A two-dimensional exciton on an ionized donor: a lower bound from the local energy, built term by term

Particles 1 and 2 move in the xy plane with masses 1 and 20 and charges −1 and 1, around a fixed particle 3 of charge 1. The distances of 1 and 2 from 3 are a and b, and from each other u. Throughout, ∇² stands for Σ∇ᵢ²/mᵢ and ∇f·∇g for Σ∇ᵢf·∇ᵢg/mᵢ, summed over the moving particles. E is the ground-state energy. In units with ħ = 1, in which the Coulomb energy of unit charges at unit distance is 1,
  H = −∇²/2 + V, with V = −1/a + 1/b − 1/u.
A large variational calculation gives E ≈ −2.5215 (computed), and the continuum starts at −2. The task is to prove a lower bound without a basis set.

The configurations are |a − b| ≤ u ≤ a + b. The cosines of the triangle's angles at 1, 2 and 3 are c₁ = (a² + u² − b²)/(2au), c₂ = (b² + u² − a²)/(2bu) and c = (a² + b² − u²)/(2ab). The lowest state is unique and has no nodes, so it is a function of a, b and u. With Δ = ∇²,
  |∇a|² = 1, |∇b|² = 1/20, |∇u|² = 21/20, ∇a·∇b = 0, ∇a·∇u = c₁, ∇b·∇u = c₂/20, Δa = 1/a, Δb = 1/(20b), Δu = 21/(20u).

The local energy of φ = exp(−S) is
  W = Hφ/φ = V + ΔS/2 − |∇S|²/2.
For any state ψ of this form, integration by parts gives ⟨ψ|H − W|ψ⟩ = ∫|∇ψ − ψ∇φ/φ|²/2 ≥ 0, so E ≥ inf W (Barta's inequality). Here S must be finite inside the region. It may have cusps, but no kink across a surface, which would add a delta function to W. W is concave in the coefficients of S, so optimizing them is a convex problem with one constraint for each configuration, and only a few constraints are active. Adding a multiple of f to S changes W at the rate Δf/2 − ∇S·∇f. It can raise the best bound by at most its coefficient times the sum of these rates, weighted by the active constraints' Lagrange multipliers. Limits are for ε → 0⁺. Where W diverges, the constraint is that its leading coefficient is not negative, and the rates are those of that coefficient. The rates use the printed coefficients. Multipliers and optimized values are only computed. The multipliers add up to 1, apart from those where W diverges, and negligible ones are left out. “Proved” means that W ≥ the bound, with its denominators cleared, was verified rigorously for all configurations by Bernstein subdivision. Proved bounds are rounded down, and the gaps and their percentages come from the bounds and E as printed.

Start with S = αa + βb + γu, for which
  W = (α − 2)/(2a) + (β + 40)/(40b) + (21γ − 40)/(40u) − α²/2 − β²/40 − 21γ²/40 − αγc₁ − βγc₂/20.
With γ = 1.91, β = 0 and α = 2, E ≥ −7.8 is proved, which leaves a gap of 5.3 to the computed E.
At the optimum, the active constraints are:
  (1) a = 0.5, b = 1/ε, u = 1/ε + 0.5 (particle 2 far away, in line on opposite sides of 3): W → −α²/2 − αγ − β²/40 − βγ/20 − 21γ²/40 + α − 2, multiplier 0.5
  (2) a = 1/ε + 0.5, b = 1/ε, u = 0.5 (both far away, in line on the same side of 3): W → −α²/2 − αγ − β²/40 + βγ/20 − 21γ²/40 + 21γ/20 − 2, multiplier 0.5
  (3) a = ε, b = 0.5 + ε, u = 0.5 (particle 1 at 3, in line on the same side of 3): εW → α/2 − 1, multiplier 6.8
  (4) a = 0.5 + ε, b = 0.5, u = ε (particles 1 and 2 together): εW → 21γ/40 − 1, multiplier 6.6
Constraint (1) lies on a = ℓ, b = 1/ε, u = 1/ε + ℓ for some ℓ, where
  W → (α − 2)/(2ℓ) − (α + γ)²/2 − (β + γ)²/40.

Each new term comes from a scan of simple ones, with constants sized from the variational wave function. Every candidate in turn is added, with all the coefficients roughly optimized, and one is picked by how much of the gap it closes, with a penalty for a long Δf. The other candidates shown are sampled afterwards, favouring those that gain, but leaving out any that beat it or nearly tie. Pairs of the candidates shown are tried too, though some may be skipped. A pair is kept only if it looks clearly better than those tried that include the term picked and have no tiny coefficient. The search also tries dropping a term that it added earlier, or changing any constant in it. These tries are reported only when they are adopted.

Round 1. About 170 candidates are tried for a term δf, including these:
  f = a²/(1 + b + u), Δf = 4/(1 + b + u) − a²/(20b(1 + b + u)²) − 21a²/(20u(1 + b + u)²) − 4ac₁/(1 + b + u)² + a²(11 + c₂)/(5(1 + b + u)³).
  f = a²/(2 + a), Δf = 4/(2 + a) − 5a/(2 + a)² + 2a²/(2 + a)³.
  f = a²/(5 + b + u), Δf = 4/(5 + b + u) − a²/(20b(5 + b + u)²) − 21a²/(20u(5 + b + u)²) − 4ac₁/(5 + b + u)² + a²(11 + c₂)/(5(5 + b + u)³).
  f = (u − a)²/(1 + b)², Δf = −2(u − a)/(a(1 + b)²) + 21(u − a)/(10u(1 + b)²) + (41 − 40c₁)/(10(1 + b)²) − (u − a)²/(10b(1 + b)³) − 2c₂(u − a)/(5(1 + b)³) + 3(u − a)²/(10(1 + b)⁴).
  f = (a − b)/(0.5 + u), Δf = 1/(a(0.5 + u)) − 1/(20b(0.5 + u)) − 21(a − b)/(20u(0.5 + u)²) + (c₂ − 20c₁)/(10(0.5 + u)²) + 21(a − b)/(10(0.5 + u)³).
  f = au/(a + u), Δf = (21a⁴ + 19a³u − 40ab²u + 20au³ + 20u⁴)/(20au(a + u)³).
  f = bu/(0.5 + a + b + u).
The rates are left out, because not all their weighted sums are reliable.
With all the coefficients optimized again:
  f | best δ | bound
  a²/(1 + b + u) | −0.97 | −7.6
  a²/(2 + a) | −0.072 | −7.7
  a²/(5 + b + u) | −0.99 | −7.6
  (u − a)²/(1 + b)² | no gain (meaning under about 1% of what is left to gain)
  (a − b)/(0.5 + u) | no gain
  au/(a + u) | 0.39 | −6.2
  bu/(0.5 + a + b + u) | no gain
Keep au/(a + u), so that S = αa + βb + γu + δau/(a + u).
With δ = 0.4, γ = 1.52, β = 0.2 and α = 1.6, E ≥ −6.3 is proved, which leaves a gap of 3.8.
At the optimum, the active constraints are:
  (1) a = 0.5, b = 1/ε, u = 1/ε + 0.5 (particle 2 far away, in line on opposite sides of 3): W → −α²/2 − αγ − αδ − β²/40 − βγ/20 − 21γ²/40 − γδ − δ²/2 + α + δ − 2, multiplier 0.7
  (2) a = 1/ε + 0.5, b = 1/ε, u = 0.5 (both far away, in line on the same side of 3): multiplier 0.3
  (3) a = 0.5 + ε, b = 0.5, u = ε (particles 1 and 2 together): εW → 21γ/40 + 21δ/40 − 1, multiplier 3.5
  (4) a = ε, b = 0.5 + ε, u = 0.5 (particle 1 at 3, in line on the same side of 3): εW → α/2 + δ/2 − 1, multiplier 2.8
  (5) a = ε, b = 2ε, u = ε (both at 3, in line on the same side of 3): εW → α/2 + β/80 + 21γ/40 − δ/4 − 3/2, multiplier 2.8
Constraint (2) lies on a = 1/ε + ℓ, b = 1/ε, u = ℓ for some ℓ, where
  W → (21γ + 21δ − 40)/(40ℓ) − (α + γ + δ)²/2 − (β − γ − δ)²/40.

Round 2. About 170 candidates are tried for a term ηf, including these:
  f = ln(1 + a + b), Δf = 1/(a(1 + a + b)) + 1/(20b(1 + a + b)) − 21/(20(1 + a + b)²).
  f = ln(0.5 + a + b), Δf = 1/(a(0.5 + a + b)) + 1/(20b(0.5 + a + b)) − 21/(20(0.5 + a + b)²).
  f = ln(0.3 + a + u), Δf = 1/(a(0.3 + a + u)) + 21/(20u(0.3 + a + u)) − (41 + 40c₁)/(20(0.3 + a + u)²).
  f = (a − b)/(0.5 + a + b), Δf = 1/(a(0.5 + a + b)) − 1/(20b(0.5 + a + b)) − (a − b)/(a(0.5 + a + b)²) − (a − b)/(20b(0.5 + a + b)²) − 19/(10(0.5 + a + b)²) + 21(a − b)/(10(0.5 + a + b)³).
The rates are left out, because not all their weighted sums are reliable.
With all the coefficients optimized again:
  f | best η | bound
  ln(1 + a + b) | 1.4 | −5.6
  ln(0.5 + a + b) | 1.0 | −5.1
  ln(0.3 + a + u) | 0.33 | −4.8
  (a − b)/(0.5 + a + b) | 0.70 | −5.6
Keep ln(0.3 + a + u), so that S = αa + βb + γu + δau/(a + u) + η ln(0.3 + a + u).
With η = 0.3, δ = 1.4, γ = 0.75, β = 2 and α = 0.9, E ≥ −4.9 is proved, which leaves a gap of 2.4.
At the optimum, the active constraints are:
  (1) a = 0.113, b = 0.546, u = 0.659 (in line on opposite sides of 3): multiplier 0.51
  (2) a = 0.626, b = 0.519, u = 0.107 (in line on the same side of 3): multiplier 0.45
  (3) a = 0.04, b = 0.08, u = 0.04 (in line on the same side of 3): multiplier 0.04

Round 3. About 160 candidates are tried for a term ζf, including these:
  f = u²/(0.5 + a + b + u), Δf = 21/(5(0.5 + a + b + u)) − u²/(a(0.5 + a + b + u)²) − u²/(20b(0.5 + a + b + u)²) − u(105 + 80c₁ + 4c₂)/(20(0.5 + a + b + u)²) + u²(21 + 20c₁ + c₂)/(5(0.5 + a + b + u)³).
  f = (u − a)²/(2 + b)², Δf = −2(u − a)/(a(2 + b)²) + 21(u − a)/(10u(2 + b)²) + (41 − 40c₁)/(10(2 + b)²) − (u − a)²/(10b(2 + b)³) − 2c₂(u − a)/(5(2 + b)³) + 3(u − a)²/(10(2 + b)⁴).
  f = (u − a)²/(0.2 + b), Δf = −2(u − a)/(a(0.2 + b)) + 21(u − a)/(10u(0.2 + b)) + (41 − 40c₁)/(10(0.2 + b)) − (u − a)²/(20b(0.2 + b)²) − c₂(u − a)/(5(0.2 + b)²) + (u − a)²/(10(0.2 + b)³).
  f = b/(0.3 + a + u), Δf = 1/(20b(0.3 + a + u)) − b/(a(0.3 + a + u)²) − 21b/(20u(0.3 + a + u)²) − c₂/(10(0.3 + a + u)²) + b(41 + 40c₁)/(10(0.3 + a + u)³).
  f = a²/(0.5 + b + u)², Δf = 4/(0.5 + b + u)² − a²/(10b(0.5 + b + u)³) − 21a²/(10u(0.5 + b + u)³) − 8ac₁/(0.5 + b + u)³ + 3a²(11 + c₂)/(5(0.5 + b + u)⁴).
  f = (u − a)³/(2 + b)², Δf = −3(u − a)²/(a(2 + b)²) + 63(u − a)²/(20u(2 + b)²) + 3(41 − 40c₁)(u − a)/(10(2 + b)²) − (u − a)³/(10b(2 + b)³) − 3c₂(u − a)²/(5(2 + b)³) + 3(u − a)³/(10(2 + b)⁴).
With all the coefficients optimized again:
  f | rates at (1), (2), (3) | weighted sum | best ζ | bound
  u²/(0.5 + a + b + u) | −1.6, 0.67, 3.1 | −0.39 | −0.80 | −4.67
  (u − a)²/(2 + b)² | −0.63, −0.67, 0.94 | −0.59 | −2.2 | −3.95
  (u − a)²/(0.2 + b) | −5.5, −5.9, 14 | −4.9 | −0.42 | −3.22
  b/(0.3 + a + u) | 2.3, 2.4, −14 | 1.7 | 1.1 | −3.89
  a²/(0.5 + b + u)² | 0.36, −3.6, 5.7 | −1.2 | −0.43 | −4.46
  (u − a)³/(2 + b)² | −0.51, 0.52, 0 | −0.026 | no gain
Keep (u − a)²/(0.2 + b), so that S = αa + βb + γu + δau/(a + u) + η ln(0.3 + a + u) + ζ(u − a)²/(0.2 + b).
With ζ = −0.42, η = 0.21, δ = 0, γ = 1.21, β = 0.3 and α = 1.3, E ≥ −3.25 is proved, which leaves a gap of 0.73.
At the optimum, the active constraints are:
  (1) a = 0.157, b = 0.417, u = 0.452 (93° apart as seen from 3): multiplier 0.45
  (2) a = 0.423, b = 0.4, u = 0.161 (22° apart as seen from 3): multiplier 0.34
  (3) a = 0.26, b = 1.1, u = 1.36 (in line on opposite sides of 3): multiplier 0.21
  (4) a = ε, b = ε + ε², u = ε² (both at 3, in line on the same side of 3): ε²W → 21γ/40 + 21δ/40 + 7η/4 − 1, multiplier 0.92

Round 4. The term au/(a + u) now adds little, as the others alone can reach −3.22.
Drop it, so that S = αa + βb + γu + η ln(0.3 + a + u) + ζ(u − a)²/(0.2 + b).
With ζ = −0.42, η = 0.21, γ = 1.21, β = 0.3 and α = 1.3, E ≥ −3.25 is proved, which leaves a gap of 0.73.
At the optimum, the active constraints are:
  (1) a = 0.157, b = 0.416, u = 0.449 (92° apart as seen from 3): multiplier 0.44
  (2) a = 0.417, b = 0.395, u = 0.158 (22° apart as seen from 3): multiplier 0.34
  (3) a = 0.26, b = 1.1, u = 1.36 (in line on opposite sides of 3): multiplier 0.22
  (4) a = ε, b = ε + ε², u = ε² (both at 3, in line on the same side of 3): ε²W → 21γ/40 + 7η/4 − 1, multiplier 0.9

Round 5. About 160 candidates are tried for a term δf, including these:
  f = ln(0.5 + b²), Δf = 2/(5(1 + 2b²)²).
  f = u²/(0.5 + a + b + u).
  f = au/(0.3 + a + u)², Δf = 21a/(20u(0.3 + a + u)²) + u/(a(0.3 + a + u)²) + 2c₁/(0.3 + a + u)² − a(63 + 40c₁)/(10(0.3 + a + u)³) − 2u(3 + 2c₁)/(0.3 + a + u)³ + 3au(41 + 40c₁)/(10(0.3 + a + u)⁴).
  f = b/(0.3 + a + u).
With all the coefficients optimized again:
  f | rates at (1), (2), (3), (4) | weighted sum | best δ | bound
  ln(0.5 + b²) | 0.026, 0.087, −0.061, 0 | 0.028 | 1.7 | −3.20
  u²/(0.5 + a + b + u) | −0.13, 0.75, −1.4, 0 | −0.11 | no gain
  au/(0.3 + a + u)² | −0.62, −0.65, −0.48, 0 | −0.60 | −0.30 | −3.13
  b/(0.3 + a + u) | 1.4, 1.4, 1.6, 0 | 1.4 | 0.52 | −2.95
Keep b/(0.3 + a + u), so that S = αa + βb + γu + η ln(0.3 + a + u) + ζ(u − a)²/(0.2 + b) + δb/(0.3 + a + u).
With δ = 0.5, ζ = −0.41, η = 0.48, γ = 1.15, β = −0.3 and α = 1.25, E ≥ −2.97 is proved, which leaves a gap of 0.45.
At the optimum, the active constraints are:
  (1) a = 0.219, b = 0.402, u = 0.433 (83° apart as seen from 3): multiplier 0.68
  (2) a = 1.01/ε, b = 0.011/ε, u = 1.001/ε (both far away, 35° apart as seen from 3): multiplier 0.22
  (3) a = 0.07, b = 0.5, u = 0.43 (in line on the same side of 3): multiplier 0.08
  (4) a = 0.433, b = 0.5, u = 0.067 (in line on the same side of 3): multiplier 0.02
  (5) a = 1.1, b = 1.1 + ε, u = ε (particles 1 and 2 together): εW → 21γ/40 − 33δ/112 − 231ζ/260 + 3η/8 − 1, multiplier 1.4

Round 6. About 160 candidates are tried for a term κf, including these:
  f = (u − a)³/(0.2 + b)², Δf = −3(u − a)²/(a(0.2 + b)²) + 63(u − a)²/(20u(0.2 + b)²) + 3(41 − 40c₁)(u − a)/(10(0.2 + b)²) − (u − a)³/(10b(0.2 + b)³) − 3c₂(u − a)²/(5(0.2 + b)³) + 3(u − a)³/(10(0.2 + b)⁴).
  f = (b − u)²/(0.5 + b + u)².
  f = ln(0.2 + b), Δf = 1/(4b(1 + 5b)²).
  f = au/(5 + a + b + u), Δf = 21a/(20u(5 + a + b + u)) + u/(a(5 + a + b + u)) + 2c₁/(5 + a + b + u) − a(63 + 40c₁ + 2c₂)/(20(5 + a + b + u)²) − au/(20b(5 + a + b + u)²) − u(3 + 2c₁)/(5 + a + b + u)² + au(21 + 20c₁ + c₂)/(5(5 + a + b + u)³).
  f = b²/(1 + b), Δf = 1/(5(1 + b)) − b/(4(1 + b)²) + b²/(10(1 + b)³).
With all the coefficients optimized again:
  f | rates at (1), (2), (3), (4), (5) | weighted sum | best κ | bound
  (u − a)³/(0.2 + b)² | 1.9, −0.10, 5.6, −5.1, 1.1 | 3.2 | 0.0040 | −2.94
  (b − u)²/(0.5 + b + u)² | 0.49, 0, 0.44, −4.7, −0.76 | −0.79 | −0.019 | −2.94
  ln(0.2 + b) | −0.071, 0, −0.078, −0.14, 0 | −0.057 | −1.5 | −2.89
  au/(5 + a + b + u) | 0.018, −1.2, 0.29, 0.35, 0.080 | −0.11 | −0.21 | −2.94
  b²/(1 + b) | 0.018, 0.076, 0.0045, −0.019, 0 | 0.029 | 4.2 | −2.90
Keep ln(0.2 + b), so that S = αa + βb + γu + η ln(0.3 + a + u) + ζ(u − a)²/(0.2 + b) + δb/(0.3 + a + u) + κ ln(0.2 + b).
With κ = −1.6, δ = 0.5, ζ = −0.42, η = 0.5, γ = 1.12, β = 1.9 and α = 1.22, E ≥ −2.91 is proved, which leaves a gap of 0.39.
At the optimum, the active constraints are:
  (1) a = 0.4, b = 0.38, u = 0.24 (36° apart as seen from 3): multiplier 0.35
  (2) a = 0.226, b = 0.393, u = 0.411 (78° apart as seen from 3): multiplier 0.3
  (3) a = 1/ε, b = 1/ε, u = 2/ε (both far away, in line on opposite sides of 3): W → −α²/2 − αγ − β²/40 − βγ/20 − βζ/20 − 21γ²/40 − γζ/20 − ζ²/40, multiplier 0.24
  (4) a = 0.057, b = 0.604, u = 0.547 (in line on the same side of 3): multiplier 0.11
  (5) a = 1.3, b = 1.3 + ε, u = ε (particles 1 and 2 together): εW → 21γ/40 − 273δ/1024 − 91ζ/100 + 21η/64 − 1, multiplier 1.1

Round 7. About 160 candidates are tried for a term νf, including these:
  f = ln(2 − a + b + u), Δf = −1/(a(2 − a + b + u)) + 1/(20b(2 − a + b + u)) + 21/(20u(2 − a + b + u)) − (21 − 20c₁ + c₂)/(10(2 − a + b + u)²).
  f = u/(3 + a + b), Δf = 21/(20u(3 + a + b)) − (20c₁ + c₂)/(10(3 + a + b)²) − u/(a(3 + a + b)²) − u/(20b(3 + a + b)²) + 21u/(10(3 + a + b)³).
  f = ln(0.2 + b²), Δf = 1/(1 + 5b²)².
  f = ln(1 + b² + u²), Δf = (22 + a² + 20b²)/(5(1 + b² + u²)²).
  f = (u − a)³/(1 + b)², Δf = −3(u − a)²/(a(1 + b)²) + 63(u − a)²/(20u(1 + b)²) + 3(41 − 40c₁)(u − a)/(10(1 + b)²) − (u − a)³/(10b(1 + b)³) − 3c₂(u − a)²/(5(1 + b)³) + 3(u − a)³/(10(1 + b)⁴).
With all the coefficients optimized again:
  f | rates at (1), (2), (3), (4), (5) | weighted sum | best ν | bound
  ln(2 − a + b + u) | 0.175, −0.326, 0, −2.05, 0.263 | 0.027 | 0.41 | −2.88
  u/(3 + a + b) | −0.028, −0.18, 0, 0.32, 0.094 | 0.075 | 0.47 | −2.87
  ln(0.2 + b²) | 0.16, 0.075, 0, −0.088, 0 | 0.069 | 1.4 | −2.82
  ln(1 + b² + u²) | 0.83, 0.26, 0, 1.7, 0 | 0.56 | 0.10 | −2.86
  (u − a)³/(1 + b)² | −0.30, 0.35, −0.13, 0.72, 0.50 | 0.60 | no gain
Keep ln(0.2 + b²), so that S = αa + βb + γu + η ln(0.3 + a + u) + ζ(u − a)²/(0.2 + b) + δb/(0.3 + a + u) + κ ln(0.2 + b) + ν ln(0.2 + b²).
With ν = 1.4, κ = −3.6, δ = 0.5, ζ = −0.43, η = 0.5, γ = 1.114, β = 1.3 and α = 1.22, E ≥ −2.84 is proved, which leaves a gap of 0.32.

So far, S = 1.22a + 1.3b + 1.114u + 0.5 ln(0.3 + a + u) − 0.43(u − a)²/(0.2 + b) + 0.5b/(0.3 + a + u) − 3.6 ln(0.2 + b) + 1.4 ln(0.2 + b²)
gives E ≥ −2.84. The gap is 6.0% of the first one, and 61% of the binding energy. Optimized, all the terms give −2.82, and leaving out one that was added earlier would give:
  without ln(0.3 + a + u): −7.7
  without (u − a)²/(0.2 + b): −7.7
  without b/(0.3 + a + u): −3.11
  without ln(0.2 + b): −2.95

The search went further. Those steps are left out, as each gained little or was not proved, but they did lead to a better bound. The best one proved is E ≥ −2.82, which leaves a gap of 0.30, and comes from
  S = 1.3a + 1.8b + 1.011u + 0.39 ln(0.3 + a + u) − 0.45(u − a)²/(0.2 + b) + 0.4b/(0.3 + a + u) − 4 ln(0.2 + b) + 1.5 ln(0.2 + b²) + 0.3u/(1 + a + b).